Replacing the long-range repulsion in a C₁₁H₁₁ radical with one hexagon by a short-range lower bound

The molecule is C₁₁H₁₁, with the SMILES [CH2]c1ccc(C=CC=C)cc1. Its 11 carbons, numbered in that order, have one π orbital each, and the 11 bonds are 1–2–…–9, 10–11, 2–11 and 5–10. The Hamiltonian is H = −t Σ hᵢⱼ + U Σ nᵢ↑nᵢ↓ + Σ Vᵢⱼ(nᵢ − 1)(nⱼ − 1), where hᵢⱼ = Σσ (c†ᵢσ cⱼσ + h.c.) hops along a bond. Here t = 2.4 eV and U = 8 eV. The geometry is idealized as flat, with bonds of 1.4 Å, regular rings, radial bonds from the rings and 120° angles in the chains; 10–5–6–7, 5–6–7–8 and 6–7–8–9 are trans. The last sum has each pair of atoms once. At r Å apart, Vᵢⱼ is the screened form U/(2√(1 + 0.6117r²)) rounded to 0.01 eV, which at the shortest distances gives 2.70 eV at 1.40 Å, 1.87 eV at 2.42 Å and 1.66 eV at 2.80 Å.

E₀ is the lowest energy of this finite Pariser–Parr–Pople model with 11 π electrons. How much of the repulsion can a short-range model keep, while staying below it as an operator?

Bounds are rounded outwards (lower ones down, upper ones up), and the uniform repulsion W is rounded down. Errors come from the printed numbers.

Up to one-body terms the repulsion is ½Σᵢⱼ Vᵢⱼnᵢnⱼ, with Vᵢᵢ = U. Some of its rows are:
atom 1: 8.00, 2.70, 1.87, 1.31, 1.16, 0.89, 0.78, 0.65, 0.58, 1.31, 1.87
atom 2: 2.70, 8.00, 2.70, 1.87, 1.66, 1.16, 0.98, 0.78, 0.68, 1.87, 2.70
atom 3: 1.87, 2.70, 8.00, 2.70, 1.87, 1.31, 1.16, 0.89, 0.78, 1.66, 1.87
atom 4: 1.31, 1.87, 2.70, 8.00, 2.70, 1.87, 1.66, 1.16, 0.98, 1.87, 1.66
atom 5: 1.16, 1.66, 1.87, 2.70, 8.00, 2.70, 1.87, 1.31, 1.02, 2.70, 1.87
atom 6: 0.89, 1.16, 1.31, 1.87, 2.70, 8.00, 2.70, 1.87, 1.31, 1.87, 1.31

Put xᵢ = nᵢ − 1, so that Σxᵢ = 0; all eigenvalues below are on such neutral vectors. If V − W is positive semidefinite on them, dropping ½x·(V − W)x can only lower the energy. This is Onsager's argument, and it leaves the repulsion W and a one-body potential. The simpler model's ground state, tried in the full H, also gives an upper bound. A uniform on-site W can be as large as V's least eigenvalue, 4.622 eV, whose charge pattern is (0.11, −0.41, 0.34, −0.38, 0.50, −0.24, 0.14, −0.05, 0.01, −0.34, 0.32). With W = 4.62 eV, the dropped term's mean in H's numerical ground state is spread over V's eigenvectors as follows.

eigenvalue v | ⟨x²⟩ along it | ½(v − 4.62)⟨x²⟩
4.622 | 0.6167 | 0.001
4.820 | 0.5245 | 0.052
4.952 | 0.4778 | 0.079
5.098 | 0.4905 | 0.117
5.253 | 0.4313 | 0.137
5.736 | 0.3224 | 0.180
6.493 | 0.1831 | 0.171
7.171 | 0.1854 | 0.236
8.414 | 0.1463 | 0.278
11.471 | 0.0475 | 0.163

A small semidefinite program then chooses, for each of three ranges, a W that is positive semidefinite on neutral vectors and makes that mean nearly least, and V − W ⪰ 0 is checked exactly after rounding. The longest-ranged W is not shown. The table has each entry where some W isn't 0.

atom or pair | V | W on-site | W up to one bond
1 | 8.00 | 6.11 | 5.60
2 | 8.00 | 4.12 | 5.00
3 | 8.00 | 4.98 | 5.93
4 | 8.00 | 4.66 | 5.80
5 | 8.00 | 4.02 | 5.02
6 | 8.00 | 5.13 | 5.23
7 | 8.00 | 4.69 | 5.32
8 | 8.00 | 4.52 | 5.65
9 | 8.00 | 5.76 | 6.14
10 | 8.00 | 4.95 | 5.66
11 | 8.00 | 4.86 | 5.94
1–2 | 2.70 | 0 | 0.20
2–3 | 2.70 | 0 | 0.42
2–11 | 2.70 | 0 | 0.40
3–4 | 2.70 | 0 | 0.83
4–5 | 2.70 | 0 | 0.38
5–6 | 2.70 | 0 | 0.27
5–10 | 2.70 | 0 | 0.32
6–7 | 2.70 | 0 | 0.31
7–8 | 2.70 | 0 | 0.37
8–9 | 2.70 | 0 | 0.74
10–11 | 2.70 | 0 | 0.78

Each interacting model's energy is certified by Barta's inequality in Lieb's cone of spin-reflection-positive states, in about 3.2 s. The best determinant found gives −18.953 eV, which is 1.943 eV above the last row's upper bound. Errors are measured from that bound, as shares of this correlation energy.

W | largest eigenvalue of V − W | dropped term's mean in H's state | Σ⟨nᵢ↑nᵢ↓⟩ in the simpler model | E₀ ≥ | E₀ ≤ | lower bound's error
none (Hartree) | 11.47 | 9.327 | 2.69 | −32.941 | −18.087 | 620%
uniform on-site | 6.85 | 1.414 | 1.87 | −22.427 | −20.763 | 79%
on-site | 6.57 | 1.105 | 1.82 | −22.090 | −20.797 | 61%
up to one bond | 5.13 | 0.563 | 1.78 | −21.489 | −20.862 | 31%
up to two bonds | 2.59 | 0.215 | 1.74 | −21.117 | −20.890 | 11%
all of V | 0.00 | 0.000 | 1.71 | −20.897 | −20.896 | –

Cutting V off in the fluctuations x, while keeping the one-body potential, isn't safe. Taking U alone or U and the bonds' Vᵢⱼ as W leaves least eigenvalues of −3.38 and −3.97 eV in V − W, and gives energies of about −17.052 and −20.725 eV, both above E₀.